Three bosons in a row of four wells, in one dimension

Three bosons (ħ = m = 1) move in the continuum on the whole line, in the potential v(x) = −4/cosh²((x + 4.5)/0.75) − 4/cosh²((x + 1.5)/0.75) − 4.5/cosh²((x − 1.5)/0.75) − 4/cosh²((x − 4.5)/0.75). They have the Gaussian repulsion w(r) = exp(−4r²). E is the lowest level, and E′ the second level.

Bounds, including those on v, orbital energies and Onsager's cost, are rounded outwards (lower ones down, upper ones up). Gaps come from the printed numbers.

Cutting the line at ±8 with Neumann conditions can only lower E, and v ≥ −0.002 outside. With one, two or three particles out there, their repulsion dropped and the rest bounded as below, the energy is at least −5.485 − 0.002 = −5.487, −2.922 − 2 × 0.002 = −2.926 or −3 × 0.002 = −0.006. So a lower bound for |x| < 8 holds on the whole line, up to −5.487.

Inside the cuts, orbitals 1 to 4 have energies of at least −2.922, −2.553, −2.521, −2.501. Dropping w gives E ≥ −3 × 2.922 = −8.766.

Onsager: w is positive definite, so the three particles with countercharges 0.2, 0.3, 0.9 and 0.3 at −4.5, −1.5, 1.5 and 4.5 have energy ≥ 0, self-terms included. In place of their repulsion, v gains 0.2w(|x + 4.5|) + 0.3w(|x + 1.5|) + 0.9w(|x − 1.5|) + 0.3w(|x − 4.5|), at a cost of ½(3 + 0.2² + 0.3² + 0.9² + 0.3²)w(0) + 0.6w(3) + 0.27w(6) + 0.06w(9) ≤ 2.016. The new levels inside the cuts give E ≥ −3 × 2.418 − 2.016 = −9.270, worse than dropping w.

A preliminary trial state gives E ≤ −8.01. Bazley's inequality w ≥ P[P(w + c)⁻¹P]⁻¹P − c holds for any projection P and shift c > 0. If P keeps the orbital products with energy under the cutoff −8.01 + 3c, all others stay at or above −8.01, and a finite matrix gives the bound. Projected singly, the pairs in the orbitals (1,1,1), even or odd under exchange, would trade means for harmonic means:
pair | number | ⟨w⟩ | 1/⟨1/(w + 0.1)⟩ − 0.1
(1,1) even | 3 | 0.481 | 0.198
First order is about −8.766 + 3 × 0.481 ≈ −7.323. The cutoff −7.71 keeps ten states and gives −8.221. The best trial state's main configurations in the first eight orbitals have these uncertified weights.
orbitals | energy | in that matrix's lowest state | in the best trial state
(1,2,3) | −2.922 − 2.553 − 2.521 = −7.996 | 0.0051 | 0.6393
(1,1,2) | −2 × 2.922 − 2.553 = −8.397 | 0.3996 | 0.2204
(1,1,3) | −2 × 2.922 − 2.521 = −8.365 | 0.1603 | 0.0830
(1,4,4) | −2.922 − 2 × 2.501 = −7.924 | 0.0001 | 0.0212
(1,2,2) | −2.922 − 2 × 2.553 = −8.028 | 0.0002 | 0.0174
(1,1,1) | −3 × 2.922 = −8.766 | 0.3981 | 0.0093
(1,3,4) | −2.922 − 2.521 − 2.501 = −7.944 | 0.0006 | 0.0038
all others | – | 0.0360 | 0.0056

Rayleigh–Ritz with walls at ±8 gives upper bounds, and gaps are relative to w's effect, 0.746.
c | cutoff | Neumann states | lower | upper | gap | time
0.1 | −7.71 | 10 | −8.23 | −8.01 | 29% | 20 ms
0.7 | −5.91 | 30 | −8.057 | −8.015 | 5.6% | 20 ms
1.5 | −3.51 | 135 | −8.030 | −8.017 | 1.7% | 30 ms
3 | 0.99 | 597 | −8.0219 | −8.0191 | 0.38% | 0.13 s
5 | 6.99 | 1597 | −8.02024 | −8.01953 | 0.095% | 1.1 s
So −8.02024 ≤ E ≤ −8.01953. Removing particles in turn leaves two particles in [−5.48437, −5.48435], costing 2.53516 to 2.53589, then one particle in [−2.92141, −2.92140], costing 2.56294 to 2.56297.

The same method encloses the other states.
state | bound without w (inside the cuts) | main orbitals and weight | lower | upper | minus E
second level | −8.397 | (1,2,2), 42% | −7.99293 | −7.99252 | [0.02660, 0.02772]
third level | −8.365 | (1,3,4), 67% | −7.9623 | −7.9605 | [0.05723, 0.05974]

Other repulsions give:
w | E | E′ − E
0.1 exp(−4r²) | [−8.62195, −8.62146] | [0.27535, 0.27602]
0.25 exp(−4r²) | [−8.4192, −8.4165] | [0.1432, 0.1471]
0.5 exp(−4r²) | [−8.1845, −8.1803] | [0.0334, 0.0414]
1.5 exp(−4r²) | [−8.00286, −8.00218] | [0.01935, 0.02052]